Density-matrix bounds for the H₆²⁺ pyramid as it expands, (4e, 6o)

The 6 protons form a pentagonal pyramid (apex last), whose edges all have the length r = 0.7, 1, 1.3, 1.6, 2, 2.5 and 3 Å. At each point H is the Coulomb Hamiltonian of 4 electrons in all 6 orbitals of STO-6G, taken as natural orbitals of the lowest ¹A′. This finite model is defined by its integrals in double precision, and its lower bounds say nothing about the continuum.

Orbitals at 1 Å (Cs labels; main atomic weights):
1 (a′): σ; H6 1s 33%, H3/H5 1s 27%, H1/H2 1s 26%
2 (a″): σ; H3/H5 1s 65%, H1/H2 1s 35%
3 (a′): σ; H1/H2 1s 56%, H4 1s 33%
4 (a″): σ*; H1/H2 1s 65%, H3/H5 1s 35%
5 (a′): σ*; H6 1s 66%, H1/H2 1s 15%
6 (a′): σ*; H3/H5 1s 54%, H4 1s 42%

E(r) is H's lowest singlet eigenvalue, in millihartree (mEh) from −1.659 hartree. The correlation energy will mean its depth below the restricted Hartree–Fock solution of H that is reached from Φ, the closed-shell determinant of these orbitals with most weight in that state. How do the lower bounds hold up along this path, and do MP2 or coupled cluster fall below them?

Energy bounds are rounded outwards (lower ones down, upper ones up), and MP2, CCSD and CCSD(T) energies towards E. The bounds' gaps, and the percentages that follow, come from the printed numbers.

⟨H⟩ is linear in the one- and two-electron density matrices (the moments), so its minimum under conditions that every state obeys is a lower bound, here certified in interval arithmetic. The minimizing moments are called the optimum. With annihilators a, occupations n = a†a and their total N, ⟨B†B⟩ ≥ 0 for any linear combination B of monomials aa (D), a†a† (Q) or a†a (G). For aaa (T1) or a†aa (T2), the three-electron terms cancel in ⟨B†B + BB†⟩ ≥ 0. The moments are spin-invariant, and obey the sum rules ⟨X(N − 4)⟩ = ⟨XS_z⟩ = 0 for X = 1 or a†a.

Full CI gives the trial state Ψ (¹A′), which is numerically exact, so the gaps below are the lower bounds' own slack.
r | natural occupations | weight of Φ | correlation energy | E ≤
0.7 Å | 1.98 1.00 1.00 0.01 0.01 0.00 | 0.49 | 81.0 | 820.35
1 Å | 1.97 0.99 0.99 0.02 0.02 0.01 | 0.48 | 99.8 | −103.67
1.3 Å | 1.93 0.99 0.99 0.05 0.03 0.02 | 0.47 | 127 | −296.65
1.6 Å | 1.88 0.98 0.97 0.08 0.06 0.04 | 0.44 | 165 | −290.93
2 Å | 1.75 0.95 0.95 0.14 0.14 0.07 | 0.39 | 228 | −217.59
2.5 Å | 1.49 0.89 0.87 0.36 0.22 0.17 | 0.29 | 312 | −151.48
3 Å | 1.21 0.91 0.79 0.66 0.22 0.20 | 0.01 | 443 | −137.25
At 3 Å, Φ's low weight depends on the choice of orbitals: Ψ's leading configuration has two open shells, and mixing those gives a closed-shell determinant with at least half that configuration's weight.

Lower bounds, with each gap as a share of the correlation energy:
r | DQ | DQG | DQG+T1 | DQG+T1+T2
0.7 Å | 723.9 (119%) | 804.20 (20%) | 807.67 (16%) | 817.69 (3.3%)
1 Å | −218.2 (115%) | −125.0 (21%) | −121.23 (18%) | −108.38 (4.7%)
1.3 Å | −424.7 (101%) | −323.1 (21%) | −319.0 (18%) | −304.14 (5.9%)
1.6 Å | −427.6 (83%) | −321.9 (19%) | −317.7 (16%) | −301.68 (6.5%)
2 Å | −358.4 (62%) | −250.2 (14%) | −247.3 (13%) | −231.17 (6.0%)
2.5 Å | −296.2 (46%) | −178.1 (8.5%) | −176.8 (8.1%) | −163.57 (3.9%)
3 Å | −266.9 (29%) | −150.18 (2.9%) | −149.64 (2.8%) | −142.80 (1.3%)
mean seconds | 0.04 | 0.07 | 0.1 | 0.5

Next is the DQG optimum, uncertified. An eigenvalue is the least value of a condition's mean square over B with coefficients of norm 1 (– if above −10⁻⁵). At every point another singlet is so close that the optimum may resemble a mixture of states.
r | DQG gap | largest difference from Ψ's occupations | T1 eigenvalue | T2 eigenvalue | gap closed by T1
0.7 Å | 16.15 | 0.011 | −0.0051 | −0.0082 | 21%
1 Å | 21.33 | 0.026 | −0.0077 | −0.013 | 18%
1.3 Å | 26.45 | 0.053 | −0.011 | −0.023 | 16%
1.6 Å | 30.97 | 0.087 | −0.015 | −0.037 | 14%
2 Å | 32.61 | 0.12 | −0.022 | −0.059 | 8.9%
2.5 Å | 26.62 | 0.077 | −0.026 | −0.082 | 4.9%
3 Å | 12.93 | 0.36 | −0.022 | −0.099 | 4.2%

At 0.7 Å, Ψ has the leading weights |220000⟩ 0.492, |202000⟩ 0.492, |111100⟩ 0.011 (digits are occupations of that point's natural orbitals, in order). The DQG optimum violates T2, for example on orbitals 1, 2, 3 [σ] and 4, 5 [σ*]. Take B₁ = a†₂↓a₅↑a₃↑ and B₂ = a†₄↓a₅↑a₁↑ (braces are anticommutators).
rounded mean of | Ψ | DQG
{B₁†, B₁} = (1−n₂↓)n₃↑n₅↑ + n₂↓(1−n₃↑)(1−n₅↑) = n₂↓ − n₂↓n₃↑ − n₂↓n₅↑ + n₃↑n₅↑ | 0.4967 | 0.2530
{B₂†, B₂} = n₁↑(1−n₄↓)n₅↑ + (1−n₁↑)n₄↓(1−n₅↑) | 0.0054 | 0.0022
{B₁†, B₂} = −[n₅↑ + (1−n₅↑)]a†₃↑a†₄↓a₂↓a₁↑ = −a†₃↑a†₄↓a₂↓a₁↑ | 0.0427 | 0.0284
In the last column the cross term's size exceeds the Cauchy–Schwarz limit √(0.2530×0.0022) = 0.0236. For B = B₁ − 7B₂, ⟨B†B + BB†⟩ = 0.2530 + 49×0.0022 − 14×0.0284 = −0.0368, against 0.1635 in Ψ. Alone, this 2×2 block, the better of two tried, gives E ≥ 804.38, closing 1.1% of the gap.

At 1 Å, Ψ has the leading weights |220000⟩ 0.483, |202000⟩ 0.482, |111100⟩ 0.022. The DQG optimum violates T2, for example on orbitals 1, 2, 3 [σ] and 4, 5, 6 [σ*]. Take B₁ = a†₂↓a₅↑a₂↑, B₂ = a†₆↓a₅↑a₁↑ and B₃ = a†₄↓a₃↑a₂↑, with {B₂†, B₃} = 0.
rounded mean of | Ψ | DQG
{B₁†, B₁} = n₂↑(1−n₂↓)n₅↑ + (1−n₂↑)n₂↓(1−n₅↑) = n₂↓ − n₂↑n₂↓ + n₂↑n₅↑ − n₂↓n₅↑ | 0.0112 | 0.2459
{B₂†, B₂} = n₁↑n₅↑(1−n₆↓) + (1−n₁↑)(1−n₅↑)n₆↓ | 0.0008 | 0.0060
{B₃†, B₃} = n₂↑n₃↑(1−n₄↓) + (1−n₂↑)(1−n₃↑)n₄↓ | 0.0002 | 0.0044
{B₁†, B₂} = −[n₅↑ + (1−n₅↑)]a†₂↑a†₆↓a₂↓a₁↑ = −a†₂↑a†₆↓a₂↓a₁↑ | 0.0004 | 0.0385
{B₁†, B₃} = −[n₂↑ + (1−n₂↑)]a†₄↓a†₅↑a₃↑a₂↓ = −a†₄↓a†₅↑a₃↑a₂↓ | 0.0000 | −0.0279
For B = B₁ − 3B₂ + 3B₃, the last column gives ⟨B†B + BB†⟩ = 0.2459 + 9×0.0060 + 9×0.0044 − 6×0.0385 − 6×0.0279 = −0.0589, against 0.0178 in Ψ. Alone, this 3×3 block gives E ≥ −124.0, closing 4.7% of the gap.

At 2 Å, where the DQG gap is largest in mEh, Ψ has the leading weights |220000⟩ 0.392, |202000⟩ 0.386, |111100⟩ 0.094. The DQG optimum violates T2, for example on orbitals 2 [σ] and 5, 6 [σ*]. Take B₁ = a†₂↑a₆↑a₅↑ and B₂ = a†₅↓a₅↑a₂↓.
rounded mean of | Ψ | DQG
{B₁†, B₁} = (1−n₂↑)n₅↑n₆↑ + n₂↑(1−n₅↑)(1−n₆↑) = n₂↑ − n₂↑n₅↑ − n₂↑n₆↑ + n₅↑n₆↑ | 0.454 | 0.414
{B₂†, B₂} = n₂↓n₅↑(1−n₅↓) + (1−n₂↓)(1−n₅↑)n₅↓ | 0.028 | 0.001
{B₁†, B₂} = [n₅↑ + (1−n₅↑)]a†₅↓a†₆↑a₂↓a₂↑ = a†₅↓a†₆↑a₂↓a₂↑ | 0.076 | 0.050
In the last column the cross term's size exceeds the Cauchy–Schwarz limit √(0.414×0.001) = 0.020. For B = B₁ − 6B₂, ⟨B†B + BB†⟩ = 0.414 + 36×0.001 − 12×0.050 = −0.150, against 0.550 in Ψ. Alone, this 2×2 block gains next to nothing.

MP2, CCSD (iterated from the CISD amplitudes) and CCSD(T) are floating-point values for the same H, on the restricted Hartree–Fock solution that Φ relaxes to. A value below a lower bound is marked with the first rung that shows it. A – means that the method was not run, the reference being too poor, or did not converge. A ? means that the printed bounds do not decide. Unmarked values lie above E.
r | HOMO–LUMO gap (hartree) | MP2 | CCSD | CCSD(T)
0.7 Å | 0.39 | 866.1 | 820.67 | 819.69 ?
1 Å | 0.32 | −51.1 | −102.58 | −104.89 ?
1.3 Å | 0.26 | −234.0 | −293.5 | −298.50 ?
1.6 Å | 0.21 | −216.6 | −283.8 | −292.85 ?
2 Å | 0.17 | −133.0 | −203.2 | −217.78 ?
2.5 Å | 0.14 | −80.2 | −130.8 | −152.14 ?
3 Å | 0.11 | −173.8 < DQG | – | –
MP2 is below this H's exact energy at 3 Å, by at least −142.80 − (−173.8) = 31 mEh (7.0% of the correlation energy).

One point's lower bound and another's upper bound enclose E(3 Å) − E(1.3 Å), which the trial energies put at 159.4.
conditions | at least | at most | width over that
DQG | −150.18 − (−296.65) = 146.47 | −137.25 − (−323.1) = 185.85 | 25%
DQG+T1 | −149.64 − (−296.65) = 147.01 | −137.25 − (−319.0) = 181.75 | 22%
DQG+T1+T2 | −142.80 − (−296.65) = 153.85 | −137.25 − (−304.14) = 166.89 | 8.2%
Even the last rung cannot show that 1.3 Å is lower than 1.6 Å.